Quantum bond vibrations in a C₁₄H₁₂ skeleton with one four-membered ring and one six-membered ring

In a Su–Schrieffer–Heeger model without Coulomb terms, 14 π electrons in all, each of spin ½, move on 14 carbon atoms, bonded along 1–2–3–4–5–6–7–8–3, 5–14–13–6, 7–9–10–11–12. The one-electron matrix h has −t on each of the 15 bonds, and each t is the coordinate of its own untruncated oscillator, with the potential (t − 1)²/κ and the quantum ω. In units of an unstrained bond's hopping, κ = 0.5 and ω = 0.05. Enclose the ground energy E, counted from the free oscillators' zero-point energy.

Bounds are rounded outwards (lower ones down, upper ones up), and both terms of a bond's energy are rounded so as to lower it. The tables' gaps come from the printed numbers.

At t = 1, det(x + h) = x¹⁴ − 15x¹² + 83x¹⁰ − 214x⁸ + 263x⁶ − 141x⁴ + 27x² − 1. The occupied Hückel levels are −2.448, −1.790, −1.752, −1.297, −0.844, −0.543, −0.219, which before rounding give −17.784. A Lewis structure that doubles 1–2, 3–4, 5–14, 6–13, 7–8, 9–10, 11–12, at t = 1.5, gives E ≤ −7·2.5 = −17.5.

At any geometry the electrons' energy is at least −tr|X|, with X = h − μ, and tr|X| ≤ tr(A + XA⁻¹X)/2 for every matrix A > 0. That is quadratic in the t's, so H lies above a set of softened harmonic oscillators. For μ = 0 and a diagonal A, each atom adds −A/2. A bond gains −ct², with c the mean of 1/A on its two atoms, and its ground energy is −c/(1 − κc) + (ω/2)(√(1 − κc) − 1).
A = 2, as in McClelland's bound, gives E ≥ −14·1 − 15(0.6667 + 0.0034) = −24.0515. Better, take A = 1.4 on the two atoms with one bond, 1.9 on the eight atoms with two bonds and 2.3 on the four atoms with three bonds:
two bonds of type 1–2: c = 165/266, 1 − κc = 367/532, energy −0.8992 − 0.0043
three bonds of type 2–2: c = 10/19, 1 − κc = 14/19, energy −0.7143 − 0.0036
eight bonds of type 2–3: c = 210/437, 1 − κc = 332/437, energy −0.6326 − 0.0033
two bonds of type 3–3: c = 10/23, 1 − κc = 18/23, energy −0.5556 − 0.0029
So E ≥ −(2·1.4 + 8·1.9 + 4·2.3)/2 − 2·0.9035 − 3·0.7179 − 8·0.6359 − 2·0.5585 = −23.7649.

From above, relaxing the bonds to t = 1 + κp, with p the bond order, moves the levels to −3.10, −2.30, −2.27, −1.69, −1.23, −0.82, −0.51, at an elastic cost of 3.067. From the unrounded levels, that determinant gives E ≤ −20.796, and mixing in states with one phonon and one electron–hole pair gives E ≤ −20.814 (40 ms). The unrounded levels' HOMO–LUMO gap goes from 0.438 to 1.021. The tables give upper minus lower bound relative to the upper bound's gain over Hückel, here 3.030. The choice A = |X|, with μ at the Fermi level, makes the inequality exact at one geometry. At the relaxed one its diagonal is 1.36, 1.79, 2.03, 1.69, 1.92, 1.81, 2.04, 1.63, 1.67, 1.70, 1.82, 1.32, 1.57, 1.53. The first two rows are worked above, and each later bound is a separate certificate with a full matrix A.
A | E ≥ | gap
a number | −24.0515 | 107%
by number of bonds | −23.7649 | 97%
|X| with every t ≈ 1.30 | no bound: the oscillators are unstable | undefined
|X| at the relaxed geometry | −20.885 | 2.3%
optimized (8 ms) | −20.885 | 2.3%

At the relaxed geometry the comparison potential touches the true one and is convex, so for classical nuclei that geometry is the global minimum (to 10⁻⁶ in energy). The optimized A leaves frequencies of 0.49, 0.69, 0.71, 0.72, 0.73, 0.74, 0.75, 0.76, 0.78, 0.81, 0.83, 0.86, 0.87, 0.87, 0.89 times ω. Against the determinant it loses 0.089, 0.68% of that in the potential's minimum and 99.32% in zero-point energy, while the phonon admixture gains 0.018. Uncertified:
bonds | Hückel p | relaxed t | mean t in the lower bound
1–2 | 0.90 | 1.46 | 1.46
2–3 | 0.42 | 1.18 | 1.18
3–4 | 0.50 | 1.26 | 1.26
3–8 | 0.68 | 1.35 | 1.35
4–5 | 0.75 | 1.38 | 1.38
5–6, 7–8 | 0.52 | 1.27 | 1.27
5–14 | 0.23 | 1.08 | 1.09
6–7 | 0.64 | 1.34 | 1.33
6–13 | 0.27 | 1.10 | 1.11
7–9 | 0.46 | 1.20 | 1.20
9–10 | 0.79 | 1.42 | 1.42
10–11 | 0.48 | 1.21 | 1.21
11–12 | 0.87 | 1.45 | 1.45
13–14 | 0.86 | 1.46 | 1.45

one change | range of relaxed t | E ≥, relaxed A | E ≥, optimized A | E ≤ | gap
ω = 0.03 | as above | −20.850 | −20.850 | −20.807 | 1.4%
ω = 0.3 | as above | −21.329 | −21.308 | −20.894 | 13%
ω = 0.5 | as above | −21.683 | −21.630 | −20.947 | 22%
ω = 1 | as above | −22.570 | −22.380 | −21.053 | 41%
κ = 0.1 | 1.02 to 1.09 | −18.401 | −18.401 | −18.381 | 3.4%
κ = 0.2 | 1.04 to 1.18 | −19.019 | −19.019 | −18.983 | 3.0%
κ = 0.3 | 1.06 to 1.27 | −19.639 | −19.638 | −19.590 | 2.7%
κ = 1.2 | 1.15 to 2.15 | −25.320 | −25.319 | −25.196 | 1.7%
κ = 1.5 | 1.17 to 2.45 | unstable | −27.247 | −27.107 | 1.5%